Two-electron density-matrix bounds for BCS, (5e, 5o)

The model geometry is Cs, with these bond lengths in Å: B–C 1.52; C–S 1.55. Angle: S–C–B 155°. H is the Coulomb Hamiltonian of 5 electrons in the 5 natural orbitals of a ²A′ CASSCF/cc-pVTZ solution, with 11 inner orbitals (10 a′, 1 a″) kept full. This finite model is defined by its integrals in double precision, and its lower bounds say nothing about the continuum.

Orbitals (Cs labels; main atomic weights):
1 (a″): π(C–S); S 3p 57%, C 2p 39%
2 (a′): on B; B 2s 69%, B 2p 28%
3 (a′): mixed; C 2p 51%, S 3p 25%
4 (a″): mixed π; B 2p 58%, S 3p 24%
5 (a″): π*(B–C, C–S); C 2p 42%, B 2p 34%

The determinant Φ with occupations |22100⟩ and unpaired spins up lies at −459.9342 hartree. E is H's lowest doublet eigenvalue, in millihartree (mEh) from there, and −E will be called the correlation energy. How closely does each positivity condition bound E, and what does it forbid?

Energy bounds are rounded outwards (lower ones down, upper ones up). The gaps and percentages that follow come from the printed numbers, and are rounded down where marked ≥.

⟨H⟩ is linear in the one- and two-electron density matrices (the moments), so its minimum under conditions that every state obeys is a lower bound, here certified in interval arithmetic. The minimizing moments are called the optimum. With annihilators a, occupations n = a†a and their total N, ⟨B†B⟩ ≥ 0 for any linear combination B of monomials aa (D), a†a† (Q) or a†a (G). For aaa (T1) or a†aa (T2), the three-electron terms cancel in ⟨B†B + BB†⟩ ≥ 0. With S_z = S = 1/2, the sum rules are ⟨X(N↑ − 3)⟩ = ⟨X(N↓ − 2)⟩ = ⟨XS₊⟩ = 0 for X = 1 or a†a. They fix 3 ↑↑, 6 ↑↓ and 1 ↓↓ electron pairs, and 1, 6 and 3 hole pairs. The 249 distinct moments fill blocks of these sizes.
operators | A′ | A″
D, Q, ΔS_z = 0 | 13 | 12
D, Q, ΔS_z = ±1 | 4 | 6
G, ΔS_z = 0 | 26 | 24
G, ΔS_z = ±1 | 13 | 12
T1, ΔS_z = ±1/2 | 26 | 24
T1, ΔS_z = ±3/2 | 6 | 4
T2, ΔS_z = ±1/2 | 88 | 87
T2, ΔS_z = ±3/2 | 26 | 24

H couples Φ by V = 55 mEh to a function with occupations |20120⟩ that lies Δ = 393 above it, so those two alone reach about Δ/2 − √(V² + Δ²/4) = −7.6. Full CI (36 ²A′ functions) gives a state Ψ with the leading weights |22100⟩ 0.898, |20120⟩ 0.025, |02111⟩ 0.022, |20111⟩ 0.021, |02120⟩ 0.016, |02102⟩ 0.0090 and occupations 1.901, 1.893, 1.000, 0.131, 0.076. Ψ proves E ≤ −51.3469 and is numerically exact, so a lower bound's gap to that is its own slack. Among cheaper upper bounds, CISD (22 functions) gives −49.0 and CISDT (34 functions) gives −49.1, with excitations counted by orbital occupations.

In the ladder, Pauli caps each spin orbital at one electron. An eigenvalue is the least value of a condition's mean square over B with coefficients of norm 1, and the last column has those below −10⁻⁵ of the next two conditions, at each optimum.
conditions | E ≥ | gap | gap over −E | seconds | eigenvalues
D | −1008 | 956.6531 | 1863% | 0.04 | Q −1.5, G −3.8
D+Pauli | −782 | 730.6531 | 1423% | 0.05 | Q −1.0, G −2.6
DQ | −144.8 | 93.4531 | 182% | 0.05 | G −0.74, T1 −0.45
DG | −53.113 | 1.7661 | 3.4% | 0.09 | Q −0.036, T1 −0.036
DQG | −51.914 | 0.5671 | 1.1% | 0.1 | T1 −0.0036, T2 −0.0056
DQG+T1 | −51.4071 | 0.0602 | 0.12% | 0.3 | T2 −0.00049
DQG+T2 | −51.3485 | 0.0016 | 0.0031% | 0.8 | –
DQG+T1+T2 | −51.3479 | 0.0010 | 0.0019% | 1.0 | –

D alone lets orbital 2 [on B] hold 2.49 electrons, and Pauli closes 24% of the D gap.

The D+Pauli optimum violates Q, for example on orbital 2 [on B]. For B = a†₂↑a†₂↓, B†B = (1−n₂↑)(1−n₂↓) = 1 − n₂↑ − n₂↓ + n₂↑n₂↓ has the mean 0.053 in Ψ, but −0.986 in that optimum. In all, Q closes 87% of the D+Pauli gap. Imposing this inequality alone gives E ≥ −610, or 27% of the gain from Q.

The DQ optimum violates G, for example on orbitals 2 [on B] and 3 [mixed]. For B = a†₂↑a₃↓, B†B = (1−n₂↑)n₃↓ = n₃↓ − n₂↑n₃↓ has the rounded mean 0.000 in Ψ, but −0.152 in that optimum. In all, G closes 99.4% of the DQ gap. Imposing this inequality alone gives E ≥ −144.2, or 0.6% of the gain from G. All of G on these 2 orbitals gives E ≥ −143.5, or 1.4% of that gain.

The DG optimum violates Q, for example on orbitals 1 [π(C–S)], 4 [mixed π] and 5 [π*(B–C, C–S)]. Take B₁ = a†₁↑a†₅↑ and B₂ = a†₁↑a†₄↑.
rounded mean of | Ψ | DG
B₁†B₁ = (1−n₁↑)(1−n₅↑) = 1 − n₁↑ − n₅↑ + n₁↑n₅↑ | 0.027 | 0.018
B₂†B₂ = (1−n₁↑)(1−n₄↑) = 1 − n₁↑ − n₄↑ + n₁↑n₄↑ | 0.020 | 0.011
B₁†B₂ = −(1 − n₁↑)a†₄↑a₅↑ | 0.023 | 0.021
In the last column the cross term's size exceeds the Cauchy–Schwarz limit √(0.018×0.011) = 0.014. For B = B₁ − B₂, ⟨B†B⟩ = 0.018 + 0.011 − 2×0.021 = −0.013, against 0.001 in Ψ. In all, Q closes 68% of the DG gap. Imposing this 2×2 block alone gives E ≥ −52.702, or 34% of the gain from Q. All of Q on these 3 orbitals gives E ≥ −52.127, or 82% of that gain.

The DQG optimum violates T1, for example on orbitals 1 [π(C–S)], 2 [on B] and 5 [π*(B–C, C–S)]. For B = a₅↑a₂↓a₁↓ (braces are anticommutators), {B†, B} = n₁↓n₂↓n₅↑ + (1−n₁↓)(1−n₂↓)(1−n₅↑) = 1 − n₁↓ − n₂↓ − n₅↑ + n₁↓n₂↓ + n₁↓n₅↑ + n₂↓n₅↑ has the mean 0.0002 in Ψ, but −0.0018 in that optimum. In all, T1 closes 89% of the DQG gap. Imposing this inequality alone gives E ≥ −51.906, or 1.6% of the gain from T1. All of T1 on these 3 orbitals gives E ≥ −51.873, or 8.1% of that gain.

The DQG optimum violates T2, for example on orbitals 4 [mixed π] and 5 [π*(B–C, C–S)]. For B = a†₅↑a₅↓a₄↓, {B†, B} = n₄↓(1−n₅↑)n₅↓ + (1−n₄↓)n₅↑(1−n₅↓) = n₅↑ − n₄↓n₅↑ + n₄↓n₅↓ − n₅↑n₅↓ has the rounded mean 0.000 in Ψ, but −0.002 in that optimum. In all, T2 closes 99.7% of the DQG gap. Imposing this inequality alone gives E ≥ −51.902, or 2.1% of the gain from T2. All of T2 on these 2 orbitals gives E ≥ −51.876, or 6.7% of that gain.

T2 closes 98% of the DQG+T1 gap. Its eigenvalue −0.00049 at that optimum belongs to B = 0.44 n₅↓a₂↓ + 0.41 a†₅↓a₄↓a₂↓ + 0.36 a†₅↑a₄↑a₂↓ + 0.31 n₅↑a₂↓ + 0.30 n₃↑a₂↓ + …

The optima's moments, here and above, are uncertified. In this selection, n with no arrow counts both spins, and S is an orbital's spin.
rounded mean of | Ψ | DQG+T1+T2 | DQG+T1 | DQG | DQ
n₁ | 1.901 | 1.901 | 1.900 | 1.900 | 1.434
n₂ | 1.893 | 1.893 | 1.893 | 1.889 | 1.072
n₃ | 1.000 | 1.000 | 0.999 | 0.999 | 0.918
n₄ | 0.131 | 0.131 | 0.132 | 0.136 | 1.099
n₅ | 0.076 | 0.076 | 0.076 | 0.077 | 0.477
a†₄↑a†₄↓a₂↓a₂↑ | −0.155 | −0.155 | −0.154 | −0.150 | −0.019
a†₄↑a†₄↓a₁↓a₁↑ | −0.122 | −0.122 | −0.122 | −0.127 | −0.071
a†₅↑a†₅↓a₁↓a₁↑ | −0.097 | −0.097 | −0.098 | −0.108 | −0.062
S₄·S₅ | −0.032 | −0.032 | −0.032 | −0.028 | 0.057

So −51.3479 ≤ E ≤ −51.3469. CISD provably holds at least 49.0/51.914 ≥ 94.3% of the correlation energy by DQG, and 49.0/51.3479 ≥ 95.4% by DQG+T1+T2.